The spectral gap from a supersymmetric partner

(a) On the line let W = (1/2) tanh³x + 4 tanh x and H₋ = −d²/dx² + W² − W′. Bound the gap Δ above its ground state.
(b) As in (a), with W = (3/2) tanh³x + 4 tanh x.

Bounds are rounded outwards (lower ones down, upper ones up). Percentages come from the rounded numbers as printed.

(a) With Q = d/dx + W, H₋ = Q†Q annihilates the normalizable exp(−∫W). QQ† has the same spectrum without that zero, so Δ is the lowest level of H = QQ† = −d²/dx² + V, with V = W² + W′. Put t = tanh x ∈ (−1, 1), so that t′ = 1 − t² and V = t⁶/4 + 5t⁴/2 + 27t²/2 + 4, which tends to 81/4 on the left and 81/4 on the right.

The Bakry–Émery bound Δ ≥ inf 2W′ says nothing, as 2W′ = −3t⁴ − 5t² + 8 gets down to 0.

For real w(x), integrating ‖ψ′ + wψ‖² by parts gives H = A†A + U, with A = d/dx + w and U = V + w′ − w². As A†A ≥ 0, Δ ≥ inf U, and a number lies under U if the difference can be written with no negative term.

With w = at, U = t⁶/4 + 5t⁴/2 + (−a² − a + 27/2)t² + a + 4, and inf U is largest near a = 3.30. For w = 10t/3,
  w′ = 10/3 − 10t²/3 and w² = 100t²/9
  U = t⁶/4 + 5t⁴/2 − 17t²/18 + 22/3
  U − 391/54 = t⁶/4 + 5t⁴/2 − 17t²/18 + 5/54 = (289/120)(t² − 10/51)² + t⁶/4 + 11t⁴/120 ≥ 0
so Δ ≥ 391/54 > 7.2407.

No orthogonality is needed for an upper bound on the partner. Take ψ = φ = (sech x)^(7/2), so that ψ′/φ = −7t/2. Averaging over the normalized φ², (n + 7)⟨tⁿ⁺¹⟩ = n⟨tⁿ⁻¹⟩, so ⟨t²⟩ = 1/8, ⟨t⁴⟩ = 3/80 and ⟨t⁶⟩ = 1/64. Then
  kinetic = ⟨49t²/4⟩ = 49/32
  potential = ⟨t⁶/4 + 5t⁴/2 + 27t²/2 + 4⟩ = 1/256 + 3/32 + 27/16 + 4 = 1481/256
and Δ ≤ 49/32 + 1481/256 = 1873/256 < 7.3165.

So 7.2407 ≤ Δ ≤ 7.3165, a gap of 1.0% of Δ itself. Numerically (uncertified) Δ ≈ 7.31474. On the same scale the lower bound misses it by 1.0%, and the upper by 0.024%.

(b) Put t = tanh x ∈ (−1, 1), so that t′ = 1 − t² and V = 9t⁶/4 + 15t⁴/2 + 33t²/2 + 4, which tends to 121/4 on the left and 121/4 on the right.

The Bakry–Émery bound Δ ≥ inf 2W′ says nothing, as 2W′ = −9t⁴ + t² + 8 gets down to 0.

With w = at, U = 9t⁶/4 + 15t⁴/2 + (−a² − a + 33/2)t² + a + 4, and inf U is largest near a = 3.81. For w = 15t/4,
  w′ = 15/4 − 15t²/4 and w² = 225t²/16
  U = 9t⁶/4 + 15t⁴/2 − 21t²/16 + 31/4
  U − 123/16 = 9t⁶/4 + 15t⁴/2 − 21t²/16 + 1/16 = (441/64)(t² − 2/21)² + 9t⁶/4 + 39t⁴/64 ≥ 0
so Δ ≥ 123/16 > 7.687.

Take ψ = φ = (sech x)^(17/4), so that ψ′/φ = −17t/4. Averaging over the normalized φ², (n + 17/2)⟨tⁿ⁺¹⟩ = n⟨tⁿ⁻¹⟩, so ⟨t²⟩ = 2/19, ⟨t⁴⟩ = 12/437 and ⟨t⁶⟩ = 40/3933. Then
  kinetic = ⟨289t²/16⟩ = 289/152
  potential = ⟨9t⁶/4 + 15t⁴/2 + 33t²/2 + 4⟩ = 10/437 + 90/437 + 33/19 + 4 = 2607/437
and Δ ≤ 289/152 + 2607/437 = 27503/3496 < 7.867.

So 7.687 ≤ Δ ≤ 7.867, a gap of 2.3% of Δ itself. Numerically (uncertified) Δ ≈ 7.8615. On the same scale the lower bound misses it by 2.2%, and the upper by 0.070%.